A local average in the Ising antiferromagnet in a field on the triangular lattice

The infinite triangular lattice has a site at each integer (x,y). Bonds join sites that differ by (1,0), (0,1) or (1,−1). Each site has a spin + or −, and δᵢⱼ is 1 for equal spins and 0 otherwise, while uᵢ is 1 for + and 0 for −. The Boltzmann weight has a factor (3/4)^δᵢⱼ for each bond and 3^uᵢ for each site. Up to a shift of the energy's zero, that is H = −ΣJσᵢσⱼ − hΣσᵢ with βJ = −0.144 and βh = 0.549. Bound ⟨uᵢ⟩ on site (0,0), averaged over the lattice's symmetries, in any periodic Gibbs state.

Bounds are rounded outwards (lower ones down, upper ones up), and the gaps between them come from the printed numbers.

Averaging over lattice symmetries keeps a state Gibbs. In a Gibbs state any finite set of free sites has Boltzmann probabilities given its boundary (the Dobrushin–Lanford–Ruelle equations), but the boundary's distribution is unknown. So any quantity's average lies between its least and greatest conditional mean, and terms that average to zero by symmetry may be added to it first. The tables give these conditional means, with one boundary state for each distinct row of means, and in each ⟨X⟩ is the wanted average.

Let site 0 = (0,0) be free, with the boundary 1 = (1,0), 2 = (−1,0), 3 = (0,1), 4 = (0,−1), 5 = (1,−1), 6 = (−1,1). Take X = u₀, Y = (u₁ + u₂ + u₃ + u₄ + u₅ + u₆)/6, V = (δ₀₁ + δ₀₂ + δ₀₃ + δ₀₄ + δ₀₅ + δ₀₆)/6 and W = (δ₁₃ + δ₁₅ + δ₂₄ + δ₂₆ + δ₃₆ + δ₄₅)/6. By symmetry ⟨X⟩ = ⟨Y⟩ and ⟨V⟩ = ⟨W⟩.
boundary | odds +:− | X | Y | V | W | X − (38/99)(X − Y) − (6/119)(V − W) | X − (11/26)(X − Y)
++++++ | 2187:4096 | 0.348 | 1 | 0.348 | 1 | 0.631 | 0.624
+++++− | 243:256 | 243/499 | 5/6 | 0.4913 | 2/3 | 0.62876 | 0.634
++++−− | 27:16 | 27/43 | 2/3 | 70/129 | 1/3 | 0.632 | 2161/3354
+++−−+ | 27:16 | 27/43 | 2/3 | 70/129 | 2/3 | 0.649 | 2161/3354
+++−−− | 3:1 | 3/4 | 1/2 | 1/2 | 1/3 | 0.646 | 0.644
++−−−− | 16:3 | 16/19 | 1/3 | 22/57 | 1/3 | 0.644 | 0.627
+−+−+− | 3:1 | 3/4 | 1/2 | 1/2 | 2/3 | 0.662 | 0.644
+−+−−− | 16:3 | 16/19 | 1/3 | 22/57 | 2/3 | 0.661 | 0.627
+−−+−+ | 3:1 | 3/4 | 1/2 | 1/2 | 0 | 0.629 | 0.644
+−−−−− | 256:27 | 256/283 | 1/6 | 0.230 | 2/3 | 0.643 | 0.592
−−−−−− | 4096:243 | 0.944 | 0 | 0.056 | 1 | 0.629 | 0.545
X − (38/99)(X − Y) − (6/119)(V − W) is least at +++++−, so ⟨X⟩ ≥ 0.6287. X − (11/26)(X − Y) is greatest at ++++−− and +++−−+, so ⟨X⟩ ≤ 2161/3354.

Let sites 0 = (0,0) and 1 = (0,1) be free, with the boundary 2 = (1,0), 3 = (−1,0), 4 = (0,−1), 5 = (1,−1), 6 = (−1,1), 7 = (1,1), 8 = (0,2), 9 = (−1,2). Take X = (u₀ + u₁)/2, Y = (u₂ + u₃ + u₄ + u₅ + u₆ + u₇ + u₈ + u₉)/8 and V = (u₂ + u₆)/2. By symmetry ⟨X⟩ = ⟨Y⟩ and ⟨X⟩ = ⟨V⟩.
boundary | X | Y | V | X − (2/7)(X − Y) − (1/26)(X − V) | X − (8/27)(X − Y) − (2/27)(X − V)
++++++++ | 0.427586 | 1 | 1 | 0.6131 | 0.640
+++++++− | 0.489 | 7/8 | 1 | 0.619 | 0.641
++++++−− | 0.546 | 3/4 | 1 | 0.622 | 0.640
+++++−−− | 0.5912 | 5/8 | 1 | 0.617 | 0.631
++++−+++ | 0.550 | 7/8 | 1/2 | 0.641 | 0.643
++++−++− | 0.6082 | 3/4 | 1/2 | 0.645 | 0.642
++++−+−− | 0.6553 | 5/8 | 1/2 | 0.641 | 0.635
++++−−−− | 0.689 | 1/2 | 1/2 | 0.628 | 0.619
+++−+++− | 0.5503 | 3/4 | 1 | 0.625 | 0.643
+++−++−− | 0.608 | 5/8 | 1 | 0.628 | 0.642
+++−+−−− | 0.655 | 1/2 | 1 | 0.624 | 0.635
+++−−++− | 129/193 | 5/8 | 1/2 | 0.650 | 1117/1737
+++−−+−− | 79/110 | 1/2 | 1/2 | 0.647 | 0.637
+++−−−−− | 0.754 | 3/8 | 1/2 | 0.636 | 0.623
++−−++−− | 129/193 | 1/2 | 1 | 0.633 | 1117/1737
++−−+−−− | 79/110 | 3/8 | 1 | 0.631 | 0.637
++−−−+−− | 64/83 | 3/8 | 1/2 | 0.647 | 0.634
++−−−−−− | 0.810 | 1/4 | 1/2 | 0.638 | 0.621
+−−−+−−− | 64/83 | 1/4 | 1 | 0.631 | 0.634
+−−−−−−− | 0.851 | 1/8 | 1/2 | 0.630 | 0.610
−+++−+++ | 129/193 | 3/4 | 0 | 0.666 | 1117/1737
−+++−++− | 79/110 | 5/8 | 0 | 0.664 | 0.637
−+++−+−− | 0.7544 | 1/2 | 0 | 0.653 | 0.623
−+++−−−− | 0.778 | 3/8 | 0 | 0.633 | 0.601
−++−−++− | 64/83 | 1/2 | 0 | 0.664 | 0.634
−++−−+−− | 0.810 | 3/8 | 0 | 0.655 | 0.621
−++−−−−− | 0.836 | 1/4 | 0 | 0.636 | 0.600
−+−−−+−− | 0.851 | 1/4 | 0 | 0.647 | 0.610
−+−−−−−− | 0.8791 | 1/8 | 0 | 0.630 | 0.591
−−−−−−−− | 0.908 | 0 | 0 | 0.614 | 0.572
X − (2/7)(X − Y) − (1/26)(X − V) is least at ++++++++, so ⟨X⟩ ≥ 0.6131. X − (8/27)(X − Y) − (2/27)(X − V) is greatest at +++−−++−, ++−−++−− and −+++−+++, so ⟨X⟩ ≤ 1117/1737.

Using every such identity gives a linear program for the boundary states' probabilities. Each row below adds one set of free sites, which replaces any that it contains. Gaps are relative to |⟨uᵢ⟩ − 1/2|, the distance from random states, which is 0.138 at the last row's midpoint.
region added | unknowns | ⟨uᵢ⟩ ≥ | ⟨uᵢ⟩ ≤ | gap | time
each single site | 13 | 0.629 | 0.645 | 12% | 0.01 s
(0,0), (0,1) | 84 | 0.6371 | 0.6403 | 2.3% | 0.03 s
(0,0), (1,0), (0,1) | 104 | 0.6373 | 0.6403 | 2.2% | 0.05 s
(0,0), (0,1), (0,2) | 392 | 0.63801 | 0.63867 | 0.48% | 0.5 s
(1,−1), (0,0), (1,0), (0,1) | 576 | 0.63801 | 0.63866 | 0.47% | 0.8 s
(0,0), (1,0), (0,1), (1,1), (0,2) | 1,056 | 0.63801 | 0.63863 | 0.45% | 7 s
(0,0), (1,0), (2,0), (0,1), (1,1), (0,2) | 720 | 0.63801 | 0.63862 | 0.44% | 4 s
(1,−1), (2,−1), (0,0), (1,0), (2,0), (0,1), (1,1) | 1,134 | 0.63801 | 0.63859 | 0.42% | 16 s

In row 3, the range is [0.4901, 0.8594] from one region and its own symmetries alone, [0.6276, 0.6418] with identities between single sites and [0.6368, 0.6403] with those between pairs. The largest shifts, in total variation, that each neighbour alone can cause in a site's distribution sum to as much as 6×0.141 = 0.846, so Dobrushin's criterion proves the Gibbs state unique. With the weight (3/4)^(δᵢⱼ) changed to w^(δᵢⱼ), row 3 gives [0.5581, 0.5696] at w = 2/5, [0.5958, 0.6014] at w = 3/5, [0.6683, 0.6696] at w = 5/6 and [0.7022, 0.7026] at w = 10/11.